Band bottom of a hexagonal array of quantum dots with plane group p3

A particle in the infinite continuum has H = −∇²/(4π²) + V. The cell is spanned by two unit vectors 120° apart. With centres in fractional coordinates, V = −5 in discs of radius 0.17 centred at (1/2, 0.4), (0.6, 0.1) and (0.9, 1/2); V = −5 in a disc of radius 0.13 centred at (1/3, 2/3); and V = 0 elsewhere. Bound its least energy E₀.

Bounds are rounded outwards (lower ones down, upper ones up), and each term in a sum's upper bound is rounded up. Percentage widths come from the printed numbers.

The discs fill f = 3×π×0.17²/(√3/2) ≈ 0.3145 and π×0.13²/(√3/2) ≈ 0.06131 of the cell. So ⟨V⟩ ≈ −1.8791, its variance is σ² ≈ 5.864, and −5 ≤ E₀ ≤ −1.87. Wave vectors are listed in the reciprocal basis, so exp(2πi G·r) is periodic for integers G = (h, j), and |G|² = (4/3)[h² + hj + j²]. The ground state is periodic, and every wave but the constant has kinetic energy t = |G|² ≥ 4/3. Temple's bound fails, since 4/3 − 5 doesn't exceed ⟨V⟩. Capping all those t at 4/3 lowers H to 4/3 + V minus 4/3 times the projector on the constant. So E is a lower bound if 4/3 + V − E is positive, with harmonic mean at least 4/3. At E = −4.26 that mean is 1/(0.3145/(4/3 − 0.74) + 0.06131/(4/3 − 0.74) + 0.62419/(4/3 + 4.26)) ≈ 1.342.

The Fourier coefficients are V(G) = Σ V f F S, where F = 2J₁(x)/x at x = 2π|G| × radius, and S is the mean of exp(−2πi G·r) over the centres. Let w sum |V(G)|² over a set of equivalent G, so that by Parseval the w total σ². Off the constant, H ≥ t − 5, so by the Schur complement any E below −11/3 with Σ w/(t − 5 − E) ≤ ⟨V⟩ − E is a lower bound. Try E = −4.67, with F and w calculated from unrounded values:

G | count | t | x | F | S | w | w/(t − 0.33) ≤
(1, 0) | 6 | 4/3 | 1.23, 0.94 | 0.822, 0.893 | −0.333 + 0.392i, −0.5 − 0.866i | 2.367 | 2.360
(1, 1) | 6 | 4 | 2.14, 1.63 | 0.528, 0.702 | −0.103 + 0.317i, 1 | 0.5167 | 0.141
(2, 0) | 6 | 16/3 | 2.47, 1.89 | 0.410, 0.616 | 0.539, −0.5 + 0.866i | 0.5444 | 0.109
(1, 2) | 6 | 28/3 | 3.26, 2.50 | 0.144, 0.399 | 0.270 + 0.196i, −0.5 + 0.866i | 0.136 | 0.016
(2, 1) | 6 | 28/3 | 3.26, 2.50 | 0.144, 0.399 | −0.476 − 0.830i, −0.5 − 0.866i | 0.6926 | 0.077
(3, 0) | 6 | 12 | 3.70, 2.83 | 0.029, 0.283 | −0.333 + 0.634i, 1 | 0.0356 | 0.004
(2, 2) | 6 | 16 | 4.27, 3.27 | −0.076, 0.143 | −0.064 + 0.438i, 1 | 0.0325 | 0.003
(1, 3) | 6 | 52/3 | 4.45, 3.40 | −0.097, 0.105 | −0.103 + 0.317i, −0.5 − 0.866i | 0.0351 | 0.003
(3, 1) | 6 | 52/3 | 4.45, 3.40 | −0.097, 0.105 | 0.642 + 0.075i, −0.5 + 0.866i | 0.0802 | 0.005

The remaining 1.42, or 24% of σ², has t ≥ 64/3 and adds at most 0.068. The total, 2.786, is under ⟨V⟩ − E ≥ 2.790, so E₀ ≥ −4.67, which is worse than −4.26.

Now keep all waves below t = Λ, and write [g] for a function's matrix in them. Schur's bound subtracts ([V²] − [V]²)/(Λ − 5 − E) from [V]. Capping the kinetic energy at Λ replaces [V] by [1/(Λ + V − E)]⁻¹ − Λ + E, since a positive g is at least [1/g]⁻¹. Either way, E is a lower bound if t plus that matrix has no eigenvalue below E.

waves | Λ | Ritz (upper) | Schur | capped | width/(⟨V⟩ − E₀) | time
1 | 4/3 | −1.87 | −5.36 | −4.26 | 161% | 6 ms
7 | 4 | −3.02 | −4.42 | −3.78 | 51% | 6 ms
19 | 28/3 | −3.21 | −3.67 | −3.52 | 21% | 7 ms
73 | 28 | −3.344 | −3.409 | −3.403 | 4.0% | 25 ms
199 | 76 | −3.362 | −3.376 | −3.376 | 0.94% | 0.2 s
595 | 676/3 | −3.3663 | −3.3688 | −3.3688 | 0.17% | 3.3 s

So −3.3688 ≤ E₀ ≤ −3.3663. The table's percentages take ⟨V⟩ − E₀ as 1.4872. From 73 waves on, the width falls about as Λ^−1.5. The Ritz state has kinetic energy 0.76, and 81% and 1.8% of its weight in the two sets of discs, which fill 31% and 6.1%.

Second-order perturbation theory has Σw/t ≈ 1.775 + 0.129 + 0.102 + 0.015 + 0.074 + 0.003 + 0.002 + 0.002 + 0.005, plus at most 0.067. Its energy, in [−4.06, −3.98], is provably too low.

At other strengths:

V scaled by | ⟨V⟩ | capped, one wave | E₀ from 199 waves
−1 | 1.88 | 0.42 | [0.693, 0.696]
0.25 | −0.47 | −0.76 | [−0.603, −0.601]
1 | −1.88 | −4.26 | [−3.376, −3.362]
4 | −7.52 | −19.19 | [−17.078, −16.985]